The order of levels in a quartic-plus-sextic potential in three dimensions

(a) A particle in three dimensions has H = −∇² + V with V = 4r⁶ − r⁴/4 (ħ²/2m = 1). Let E(n, ℓ) be the level with n radial nodes and angular momentum ℓ ≥ 0. Place E(1, 0) among the nodeless levels E(0, ℓ).
(b) As in (a), with V = 4r⁶ − 4r⁴.
(c) As in (a), with V = 4r⁶ − 9r⁴.

Bounds are rounded outwards (lower ones down, upper ones up). Percentages come from the rounded numbers as printed.

(a) Sector ℓ = 0. Here ∇²ψ = ψ″ + 2ψ′/r, with weight r². The harmonic potential V₀ = 9r² has levels eₙ = 3(4n + 3). Since
  V − V₀ + 11/2 = 4r⁶ − r⁴/4 − 9r² + 11/2 = (r² − 1)²(4r² + 3/2) + (25/4)(r² − 4/5)² ≥ 0
min–max gives E(1, 0) ≥ 21 − 11/2 = 31/2.

Take φ = e^(−2r²) and the orthogonal χ = (r² − 3/8)φ. Matrix elements are taken as (g, Hh) = ∫(g′h′ + Vgh). Averaging over the normalized φ², ⟨rⁿ⁺²⟩/⟨rⁿ⟩ = (n + 3)/8, so ⟨r²⟩ = 3/8, ⟨r⁴⟩ = 15/64, ⟨r⁶⟩ = 105/512, ⟨r⁸⟩ = 945/4096 and ⟨r¹⁰⟩ = 10395/32768. Then
  (φ, Hφ) = ⟨4r⁶ − r⁴/4 + 16r²⟩ = 105/128 − 15/256 + 6 = 1731/256
  (φ, Hχ) = ⟨4r⁸ − 7r⁶/4 + 515r⁴/32 − 14r²⟩ = 945/1024 − 735/2048 + 7725/2048 − 21/4 = −117/128
  (χ, Hχ) = ⟨4r¹⁰ − 13r⁸/4 + 67r⁶/4 − 7177r⁴/256 + 49r²/4⟩ = 10395/8192 − 12285/16384 + 7035/2048 − 107655/16384 + 147/32 = 16197/8192
  ‖χ‖² = ⟨r⁴ − 3r²/4 + 9/64⟩ = 15/64 − 9/32 + 9/64 = 3/32
The Ritz values solve (E − 1731/256)(E − 5399/256) = 4563/512, so E(0, 0) ≤ 3565/256 − √((917/128)² + 4563/512) < 6.17 and E(1, 0) ≤ 3565/256 + √((917/128)² + 4563/512) < 21.69.

Sector ℓ = 1, where ψ = rf(r) times a harmonic and the weight is r⁴. The state f = e^(−ar²/2) has ⟨rⁿ⁺²⟩/⟨rⁿ⟩ = (n + 5)/(2a), and kinetic energy 5a/2. So ⟨H⟩ = 5a/2 + 315/(2a³) − 35/(16a²), which has a minimum near a = 3.68, and a = 4 gives E(0, 1) ≤ 10 + 315/128 − 35/256 = 3155/256 < 12.33.

Sector ℓ = 3, where ψ = r³f(r) times a harmonic and the weight is r⁸. Here H ≥ inf U with U = V + div W − W² and div W = W′ + 8W/r. For W = 4r,
  div W = 36 and W² = 16r²
  U = 4r⁶ − r⁴/4 − 16r² + 36
  U − 93/4 = 4r⁶ − r⁴/4 − 16r² + 51/4 = 4r²(r² − 5/4)² + (39/4)(r² − 89/78)² + 35/624 ≥ 0
so E(0, 3) ≥ 93/4 = 23.25.

So E(0, 1) < E(1, 0) < E(0, 3), with 15.50 ≤ E(1, 0) ≤ 21.69, a width of 42% of its numerical height above E(0, 0). These bounds don't place E(0, 2). Numerically (uncertified), E(1, 0) ≈ 20.888, E(0, 0) ≈ 6.037, E(0, 1) ≈ 11.804, E(0, 2) ≈ 18.646 and E(0, 3) ≈ 26.421.

(b) Sector ℓ = 0. Here ∇²ψ = ψ″ + 2ψ′/r, with weight r². The harmonic potential V₀ = 9r² has levels eₙ = 3(4n + 3). Since
  V − V₀ + 39/4 = 4r⁶ − 4r⁴ − 9r² + 39/4 = 4r²(r² − 5/4)² + 6(r² − 61/48)² + 23/384 ≥ 0
min–max gives E(1, 0) ≥ 21 − 39/4 = 45/4.

Take φ = e^(−7r²/4) and the orthogonal χ = (r² − 3/7)φ. Averaging over the normalized φ², ⟨rⁿ⁺²⟩/⟨rⁿ⟩ = (n + 3)/7, so ⟨r²⟩ = 3/7, ⟨r⁴⟩ = 15/49, ⟨r⁶⟩ = 15/49, ⟨r⁸⟩ = 135/343 and ⟨r¹⁰⟩ = 1485/2401. Then
  (φ, Hφ) = ⟨4r⁶ − 4r⁴ + 49r²/4⟩ = 60/49 − 60/49 + 21/4 = 21/4
  (φ, Hχ) = ⟨4r⁸ − 40r⁶/7 + 391r⁴/28 − 49r²/4⟩ = 540/343 − 600/343 + 5865/1372 − 21/4 = −789/686
  (χ, Hχ) = ⟨4r¹⁰ − 52r⁸/7 + 3217r⁶/196 − 2473r⁴/98 + 49r²/4⟩ = 5940/2401 − 7020/2401 + 48255/9604 − 37095/4802 + 21/4 = 10083/4802
  ‖χ‖² = ⟨r⁴ − 6r²/7 + 9/49⟩ = 15/49 − 18/49 + 9/49 = 6/49
The Ritz values solve (E − 21/4)(E − 3361/196) = 207507/19208, so E(0, 0) ≤ 2195/196 − √((583/98)² + 207507/19208) < 4.41 and E(1, 0) ≤ 2195/196 + √((583/98)² + 207507/19208) < 18.00.

Sector ℓ = 1, where ψ = rf(r) times a harmonic and the weight is r⁴. The state f = e^(−ar²/2) has ⟨rⁿ⁺²⟩/⟨rⁿ⟩ = (n + 5)/(2a), and kinetic energy 5a/2. So ⟨H⟩ = 5a/2 + 315/(2a³) − 35/a², which has a minimum near a = 3.17, and a = 3 gives E(0, 1) ≤ 15/2 + 35/6 − 35/9 = 85/9 < 9.45.

Sector ℓ = 3, where ψ = r³f(r) times a harmonic and the weight is r⁸. Here H ≥ inf U with U = V + div W − W² and div W = W′ + 8W/r. For W = 44r³/25 + 38/25,
  div W = 484r²/25 + 304/(25r) and W² = 1936r⁶/625 + 3344r³/625 + 1444/625
  U = 564r⁶/625 − 4r⁴ − 3344r³/625 + 484r²/25 − 1444/625 + 304/(25r)
  r(U − 62/3) = 564r⁷/625 − 4r⁵ − 3344r⁴/625 + 484r³/25 − 43082r/1875 + 304/25 = (r − 1)²[(r − 3/2)²(564r³/625 + 564r²/125 + 6383r/625 + 1716/625) + 8(r − 17/20)² + 73r/2500 + 157/1250] + 34r/1875 + 48/625 ≥ 0
so E(0, 3) ≥ 62/3 > 20.66.

So E(0, 1) < E(1, 0) < E(0, 3), with 11.25 ≤ E(1, 0) ≤ 18.00, a width of 53% of its numerical height above E(0, 0). These bounds don't place E(0, 2). Numerically (uncertified), E(1, 0) ≈ 16.916, E(0, 0) ≈ 4.210, E(0, 1) ≈ 8.778, E(0, 2) ≈ 14.437 and E(0, 3) ≈ 21.040.

(c) Sector ℓ = 0. Here ∇²ψ = ψ″ + 2ψ′/r, with weight r². Let ξ = P exp(−∫W dr) have one node. States that vanish at ξ's node form a subspace of codimension one, on which Barta's argument works on each side, so E(1, 0) ≥ inf U with U = Hξ/ξ = V + div W − W² + (2WP′ − ∇²P)/P and div W = W′ + 2W/r. W is chosen to cancel the pole, and primes mean d/dr. Take P = r² − 19/20 and W = 6r³/5 + 3r/10 + 33/(250r). Then
  2WP′ − ∇²P = 24r⁴/5 + 6r²/5 − 684/125 = (24r²/5 + 144/25)(r² − 19/20)
  V + div W − W² = 64r⁶/25 − 243r⁴/25 + 13983r²/2500 + 513/625 + 7161/(62500r²)
  U = 64r⁶/25 − 243r⁴/25 + 25983r²/2500 + 4113/625 + 7161/(62500r²)
  r²(U − 17/2) = 64r⁸/25 − 243r⁶/25 + 25983r⁴/2500 − 2399r²/1250 + 7161/62500 = (64/25)(r⁴ − 243r²/128 + 1/5)² + 22847r⁴/160000 + 31r²/1250 + 761/62500 ≥ 0
so E(1, 0) ≥ 17/2 = 8.5.

Take φ = e^(−3r²/2) and the orthogonal χ = (r² − 1/2)φ. Averaging over the normalized φ², ⟨rⁿ⁺²⟩/⟨rⁿ⟩ = (n + 3)/6, so ⟨r²⟩ = 1/2, ⟨r⁴⟩ = 5/12, ⟨r⁶⟩ = 35/72, ⟨r⁸⟩ = 35/48 and ⟨r¹⁰⟩ = 385/288. Then
  (φ, Hφ) = ⟨4r⁶ − 9r⁴ + 9r²⟩ = 35/18 − 15/4 + 9/2 = 97/36
  (φ, Hχ) = ⟨4r⁸ − 11r⁶ + 27r⁴/2 − 21r²/2⟩ = 35/12 − 385/72 + 45/8 − 21/4 = −37/18
  (χ, Hχ) = ⟨4r¹⁰ − 13r⁸ + 19r⁶ − 93r⁴/4 + 49r²/4⟩ = 385/72 − 455/48 + 665/72 − 155/16 + 49/8 = 37/24
  ‖χ‖² = ⟨r⁴ − r² + 1/4⟩ = 5/12 − 1/2 + 1/4 = 1/6
The Ritz values solve (E − 97/36)(E − 37/4) = 1369/54, so E(0, 0) ≤ 215/36 − √((59/18)² + 1369/54) < −0.03 and E(1, 0) ≤ 215/36 + √((59/18)² + 1369/54) < 11.99.

Sector ℓ = 2, where ψ = r²f(r) times a harmonic and the weight is r⁶. Take f = φ = r² e^(−2r²), so that f′/φ = 2/r − 4r. Averaging over the normalized φ², ⟨rⁿ⁺²⟩/⟨rⁿ⟩ = (n + 11)/8, so ⟨1/r²⟩ = 8/9, ⟨r²⟩ = 11/8, ⟨r⁴⟩ = 143/64 and ⟨r⁶⟩ = 2145/512. Then
  kinetic = ⟨16r² − 16 + 4/r²⟩ = 22 − 16 + 32/9 = 86/9
  potential = ⟨4r⁶ − 9r⁴⟩ = 2145/128 − 1287/64 = −429/128
and E(0, 2) ≤ 86/9 − 429/128 = 7147/1152 < 6.21.

Sector ℓ = 4, where ψ = r⁴f(r) times a harmonic and the weight is r¹⁰. Here H ≥ inf U with U = V + div W − W² and div W = W′ + 10W/r. For W = 31r³/20 + 3/(5r),
  div W = 403r²/20 + 27/(5r²) and W² = 961r⁶/400 + 93r²/50 + 9/(25r²)
  U = 639r⁶/400 − 9r⁴ + 1829r²/100 + 126/(25r²)
  r²(U − 79/5) = 639r⁸/400 − 9r⁶ + 1829r⁴/100 − 79r²/5 + 126/25 = (r² − 2)²[(639/400)(r² − 58/71)² + 241/7100] + (9/25)(r² − 4/3)² ≥ 0
so E(0, 4) ≥ 79/5 = 15.8.

So E(0, 2) < E(1, 0) < E(0, 4), with 8.50 ≤ E(1, 0) ≤ 11.99, a width of 33% of its numerical height above E(0, 0). These bounds don't place E(0, 3). Numerically (uncertified), E(1, 0) ≈ 9.916, E(0, 0) ≈ −0.604, E(0, 2) ≈ 5.682, E(0, 3) ≈ 10.452 and E(0, 4) ≈ 16.112.